The saturation field of the spin-(1, ½) XXZ dimerized J₁–J₂ chain

Each cell n ∈ ℤ has spins aₙ and bₙ of lengths 1 and ½ (ħ = 1), and

H = H₀ − h Sᶻ_total, with H₀ = Σₙ [aˣₙbˣₙ + aʸₙbʸₙ + 3 aᶻₙbᶻₙ + 0.5 (bˣₙaˣₙ₊₁ + bʸₙaʸₙ₊₁) + 1.5 bᶻₙaᶻₙ₊₁ − 0.5 (aˣₙaˣₙ₊₁ + aʸₙaʸₙ₊₁ + bˣₙbˣₙ₊₁ + bʸₙbʸₙ₊₁) − 1.5 (aᶻₙaᶻₙ₊₁ + bᶻₙbᶻₙ₊₁)].

Bracket h_sat, the least h at which the polarized state is a ground state.

Bounds and percentage ranges are rounded outwards (lower ends down, upper ends up), but values after ≈ are rounded to the nearest. Excesses come from the printed numbers.

The polarized state has ⟨H₀⟩ = 3 × 1/2 + 1.5 × 1/2 − 1.5 × 1 − 1.5 × 1/4 = 0.375 per cell. A magnon (one spin lowered by a step) of momentum k costs an eigenvalue of h + T, where the Hermitian matrix T has

T_aa = 0.75 − cos k, T_bb = −3 − 0.5 cos k, T_ab = √2 (0.5 + 0.25 e^(−ik)).

With u = cos k, det(h + T) = h² − 1.5uh − 2.25h + 0.5u² + 2.125u − 2.875. This is h² − 3.75h − 0.25 at k = 0 and h² − 0.75h − 4.5 at k = π. Over all k, the largest root in h occurs at k = 0. Below it a magnon lowers the energy, so h_sat ≥ h₁ = (15 + √241)/8 ≈ 3.81552.

For each spin let ν = s − Sᶻ and β = S⁺/√(2s). Then, summing the quadratic form over sites, H = const + β†(h + T)β + V, with

V = Σₙ [3 ν(aₙ)ν(bₙ) + 1.5 ν(bₙ)ν(aₙ₊₁) − 1.5 [ν(aₙ)ν(aₙ₊₁) + ν(bₙ)ν(bₙ₊₁)] + (h + 0.75) ν(aₙ)(ν(aₙ) − 1)/2].

Magnons attract through ν(aₙ)ν(aₙ₊₁) and ν(bₙ)ν(bₙ₊₁), so h₁ might not suffice.

N magnons that change H₀ by E prove h_sat ≥ −E/N. A site named twice is lowered twice. On Bloch sums of the magnon pairs a₁b₂, b₁b₂, b₁b₃ and b₁b₄ with momentum 0, H₀ changes by [[−2.25, 0.5√2, 0.25√2, 0], [0.5√2, −7.5, −0.5, 0], [0.25√2, −0.5, −6, −0.5], [0, 0, −0.5, −6]], with lowest level at most −7.7749, so h_sat ≥ 3.8874, above h₁. Each row below limits the span from the first magnon to the last, in sites ordered a₁, b₁, a₂, …, which cramps the larger N.

N | greatest span | states | momentum | mean span | h_sat ≥ | above h₁?
2 | 48 | 97 | 0 | 2.5 | 4.00399 | yes
3 | 24 | 600 | 0 | 4.4 | 4.15829 | yes
4 | 12 | 644 | 0 | 6.3 | 4.25664 | yes
5 | 8 | 404 | 0 | 8.0 | 4.26576 | yes
6 | 6 | 144 | 0 | 5.4 | 1.50729 | no

The five magnons favour b₁b₂b₃b₄b₅ (96%), b₁b₂b₃b₄a₅ (1.1%) and b₁b₂b₃a₄b₅ (0.78%), with the rest spread over other configurations. A matrix-product state of bond dimension 16 has ⟨H₀⟩ ≤ −4.203995 and ⟨Sᶻ⟩ ≥ 0.499999 per cell, which gives h_sat ≥ (0.375 + 4.203995)/(1.5 − 0.499999) ≥ 4.57899.

From above, H is the sum of the translates of

K = (1/2) (aˣ₁bˣ₁ + aʸ₁bʸ₁ + aˣ₂bˣ₂ + aʸ₂bʸ₂ + bˣ₁aˣ₂ + bʸ₁aʸ₂) + (3/2) (aᶻ₁bᶻ₁ + aᶻ₂bᶻ₂ + bᶻ₁aᶻ₂) − (1/2) (aˣ₁aˣ₂ + aʸ₁aʸ₂ + bˣ₁bˣ₂ + bʸ₁bʸ₂) − (3/2) (aᶻ₁aᶻ₂ + bᶻ₁bᶻ₂) − h[(1/2) (aᶻ₁ + aᶻ₂ + bᶻ₁ + bᶻ₂)],

whose polarized state lies below all its states with 1, 2, 3 and 4 magnons beyond h ≈ 4.8421, 4.596, 1.918 and 2.298 respectively (no larger number needs more than the highest of these), so h_sat ≤ 4.843. Longer runs of sites, and added terms that cancel between translates, give these upper bounds:

best cluster tried of each length | equal shares | best terms added | excess over 4.57899 | time
a₁…b₂ | 4.843 | 4.5859 | 0.15% | 0.08 s
b₁…b₃ | 5.200 | 4.57950 | 0.011% | 0.1 s
a₁…b₃ | 4.835 | 4.57950 | 0.011% | 0.2 s
b₁…b₄ | 5.169 | 4.57904 | 0.0011% | 0.7 s

So 4.57899 ≤ h_sat ≤ 4.57904, which exceeds h₁ by 20.0 to 20.1%. The lower bound comes from the matrix-product state, and the upper from the row b₁…b₄, by separate certificates that are not printed.

With coupling g on aᶻₙaᶻₙ₊₁ + bᶻₙbᶻₙ₊₁, and 2, 3 and 4 magnons kept within spans of only 32, 16 and 10 sites, which can understate or hide their binding:

g | h₁ | reached at | from 2 to 4 magnons | best upper bound on b₁…b₄
−0.375 | (57 + √577)/16 ≈ 5.0638 | k = 0 | not needed | 5.0639
−0.75 | (12 + √43)/4 ≈ 4.6394 | k = 0 | not needed | 4.6394
−2.25 | (3 + √82)/4 ≈ 3.0138 | k = 0 | 4.0324 (N = 4) | 4.5615
−3 | (−3 + √433)/8 ≈ 2.2261 | k = 0 | 3.8253 (N = 4) | 4.5504
−4.5 | (−21 + √697)/8 ≈ 0.6751 | k = 0 | 3.4288 (N = 4) | 4.5370